Anticommuting sets for a cluster–Ising model on an infinite decorated chain of four sites per cell

Each site has a spin ½ with Pauli matrices X, Y, Z, and a string is a product of these. H is the sum of h over all shifts of the site numbers by multiples of 4. Enclose the ground-state energy per cell, e₀, for
  (a) h = −X₁Z₂Z₃ − 4Z₁X₂Z₄ − 4Z₃Z₅X₇Z₁₁ − 4Z₂X₄ − X₁X₂ − X₁X₃ − 3X₂X₄ − 3X₃X₇
  (b) h = −3X₁Z₂Z₃ − 3Z₁X₂Z₄ − 3Z₃Z₅X₇Z₁₁ − 3Z₂X₄ − Z₁Z₂ − Z₁Z₃ − Z₂Z₄ − Z₃Z₇
  (c) h = −X₁Z₂Z₃ − 2Z₁X₂Z₄ − 2Z₃Z₅X₇Z₁₁ − Z₂X₄ − Z₁Z₂ − Z₁Z₃ − 2Z₂Z₄ − 2Z₃Z₇

Bounds are rounded outwards (lower ones down, upper ones up). Percentages come from the rounded numbers as printed.

(a) Giving each term its own lowest eigenvalue, e₀ ≥ −21. After averaging the state over shifts, a string and its shifts have the same mean. These terms anticommute:
  X₁Z₂Z₃ with X₁X₂, X₁X₃, X₂X₄, X₃X₇
  Z₁X₂Z₄ with X₁X₂, X₁X₃, X₂X₄
  Z₃Z₅X₇Z₁₁ with X₁X₃, X₃X₇, X₅X₆, X₅X₇, X₇X₁₁, X₉X₁₁, X₁₁X₁₅
  Z₂X₄ with X₁X₂, X₂X₄
  X₃X₇ with X₅Z₆Z₇, Z₇Z₉X₁₁Z₁₅
A sum Σ aP of mutually anticommuting strings squares to Σ a², so it is at least −√(Σ a²). Splitting the terms into such groups,
  −X₁X₂ − X₁Z₂Z₃ ≥ −√(1 + 1) = −√2
  −X₁X₃ − 4Z₁X₂Z₄ ≥ −√(1 + 16) = −√17
  −3X₂X₄ − 4Z₂X₄ ≥ −√(9 + 16) = −5
  −3X₃X₇ − 4Z₃Z₅X₇Z₁₁ ≥ −√(9 + 16) = −5
and e₀ ≥ −10 − √2 − √17 ≥ −15.5374.

Putting a = ⟨P⟩ gives Σ⟨P⟩² ≤ 1 on any such set. These inequalities can be added with weights, even where the sets overlap. The weighted sets
  8 × {Z₂X₄, X₂X₄}
  3 × {Z₁X₂Z₄, X₁X₂}
  3 × {Z₁X₂Z₄, X₁X₃}
  2 × {Z₁X₂Z₄, X₂X₄}
  2 × {X₁Z₂Z₃, X₃X₇}
  8 × {Z₃Z₅X₇Z₁₁, X₃X₇}
add up to 2⟨X₁Z₂Z₃⟩² + 8⟨Z₁X₂Z₄⟩² + 8⟨Z₃Z₅X₇Z₁₁⟩² + 8⟨Z₂X₄⟩² + 3⟨X₁X₂⟩² + 3⟨X₁X₃⟩² + 10⟨X₂X₄⟩² + 10⟨X₃X₇⟩² ≤ 26. By Cauchy–Schwarz, with each squared coupling divided by its coefficient in that sum,
  ⟨h⟩² ≤ 26·(1/2 + 16/8 + 16/8 + 16/8 + 1/3 + 1/3 + 9/10 + 9/10) = 3497/15,
so e₀ ≥ −15.2688.

For an upper bound, start from the uniform mixture with Z₂X₄ = Z₁X₂Z₄ = Z₃Z₅X₇Z₁₁ = 1, repeated every four sites. With c = cos θ and s = sin θ, U = exp(iθG/2) has U†PU = cP + i·sPG if P anticommutes with G. Apply U, with all its repeats, for
  G = Y₂, c₁ = 12/13, s₁ = −5/13
Only products of the fixed strings have nonzero means in the starting state, so ⟨X₁Z₂Z₃⟩ = ⟨X₁X₂⟩ = ⟨X₁X₃⟩ = ⟨X₃X₇⟩ = 0, ⟨Z₁X₂Z₄⟩ = ⟨Z₂X₄⟩ = c₁ = 12/13, ⟨Z₃Z₅X₇Z₁₁⟩ = 1, ⟨X₂X₄⟩ = −s₁ = 5/13. This gives ⟨h⟩ = −4·(12/13) − 4 − 4·(12/13) − 3·(5/13) = −163/13 ≤ −12.5384.

Hence −15.2688 ≤ e₀ ≤ −12.5384, a gap of 22% of the trial energy's depth below the spectrum's mean (at 0). A ring of 12 sites gives −14.166 (uncertified).

(b) Term by term, e₀ ≥ −16. These terms anticommute:
  X₁Z₂Z₃ with Z₁Z₂, Z₁Z₃
  Z₁X₂Z₄ with Z₁Z₂, Z₂Z₄
  Z₃Z₅X₇Z₁₁ with Z₃Z₇, Z₅Z₇, Z₇Z₁₁
  Z₂X₄ with Z₂Z₄
Grouping the terms,
  −Z₁Z₂ − 3Z₁X₂Z₄ ≥ −√(1 + 9) = −√10
  −Z₁Z₃ − 3X₁Z₂Z₃ ≥ −√(1 + 9) = −√10
  −3Z₂X₄ − Z₂Z₄ ≥ −√(9 + 1) = −√10
  −Z₃Z₇ − 3Z₃Z₅X₇Z₁₁ ≥ −√(1 + 9) = −√10
and e₀ ≥ −4√10 ≥ −12.6492.

For an upper bound, take these blocks side by side (unnormalized, with Z = 1 on ↑), repeated every four sites:
  6|↑↑↑⟩ + 5|↑↑↓⟩ + 4|↑↓↑⟩ − 5|↑↓↓⟩ + 3|↓↑↑⟩ + 2|↓↑↓⟩ − 3|↓↓↑⟩ + 3|↓↓↓⟩ on sites 1, 2 and 4, with ⟨Z₁⟩ = 71/133, ⟨X₁Z₂⟩ = 110/133, ⟨Z₁Z₂⟩ = ⟨Z₂Z₄⟩ = 25/133, ⟨Z₂X₄⟩ = 130/133, ⟨Z₁X₂Z₄⟩ = 128/133
  7|↑⟩ + |↓⟩ on site 3, with ⟨X₃⟩ = 7/25, ⟨Z₃⟩ = 24/25
A term's mean is the product of its parts' means in the blocks. This gives ⟨h⟩ = −3·(110/133)·(24/25) − 3·(128/133) − 3·(24/25)·(71/133)·(7/25)·(24/25) − 3·(130/133) − 25/133 − (71/133)·(24/25) − 25/133 − (24/25)·(24/25) ≤ −10.4247.

Hence −12.6492 ≤ e₀ ≤ −10.4247, a gap of 21% of the trial energy's depth below the spectrum's mean (at 0). A ring of 12 sites gives −12.351.

(c) Term by term, e₀ ≥ −12. Grouping the terms,
  −Z₁Z₃ − X₁Z₂Z₃ ≥ −√(1 + 1) = −√2
  −2Z₁X₂Z₄ − 2Z₂Z₄ ≥ −√(4 + 4) = −2√2
  −2Z₃Z₇ − 2Z₃Z₅X₇Z₁₁ ≥ −√(4 + 4) = −2√2
  −Z₁Z₂ − Z₂X₄ ≥ −2 (term by term)
and e₀ ≥ −2 − 5√2 ≥ −9.0711.

The weighted sets
  1 × {X₁Z₂Z₃, Z₁Z₃}
  1 × {Z₁X₂Z₄, Z₁Z₂}
  1 × {Z₂X₄, Z₂Z₄}
  1 × {Z₁X₂Z₄, Z₂Z₄}
  2 × {Z₃Z₅X₇Z₁₁, Z₃Z₇}
add up to ⟨X₁Z₂Z₃⟩² + 2⟨Z₁X₂Z₄⟩² + 2⟨Z₃Z₅X₇Z₁₁⟩² + ⟨Z₂X₄⟩² + ⟨Z₁Z₂⟩² + ⟨Z₁Z₃⟩² + 2⟨Z₂Z₄⟩² + 2⟨Z₃Z₇⟩² ≤ 6. By Cauchy–Schwarz,
  ⟨h⟩² ≤ 6·(1 + 4/2 + 4/2 + 1 + 1 + 1 + 4/2 + 4/2) = 72,
so e₀ ≥ −6√2 ≥ −8.4853.

For an upper bound, take these blocks side by side, repeated every four sites:
  6|↑↑↑⟩ + 2|↑↑↓⟩ + 2|↑↓↑⟩ − 2|↑↓↓⟩ + |↓↑↑⟩ + |↓↑↓⟩ − |↓↓↑⟩ + |↓↓↓⟩ on sites 1, 2 and 4, with ⟨Z₁⟩ = 11/13, ⟨X₁Z₂⟩ = 6/13, ⟨Z₁Z₂⟩ = ⟨Z₂Z₄⟩ = 8/13, ⟨Z₂X₄⟩ = ⟨Z₁X₂Z₄⟩ = 9/13
  7|↑⟩ + |↓⟩ on site 3, with ⟨X₃⟩ = 7/25, ⟨Z₃⟩ = 24/25
This gives ⟨h⟩ = −(6/13)·(24/25) − 2·(9/13) − 2·(24/25)·(11/13)·(7/25)·(24/25) − 9/13 − 8/13 − (11/13)·(24/25) − 2·(8/13) − 2·(24/25)·(24/25) ≤ −7.4583.

Hence −8.4853 ≤ e₀ ≤ −7.4583, a gap of 14% of the trial energy's depth below the spectrum's mean (at 0). A ring of 12 sites gives −7.799.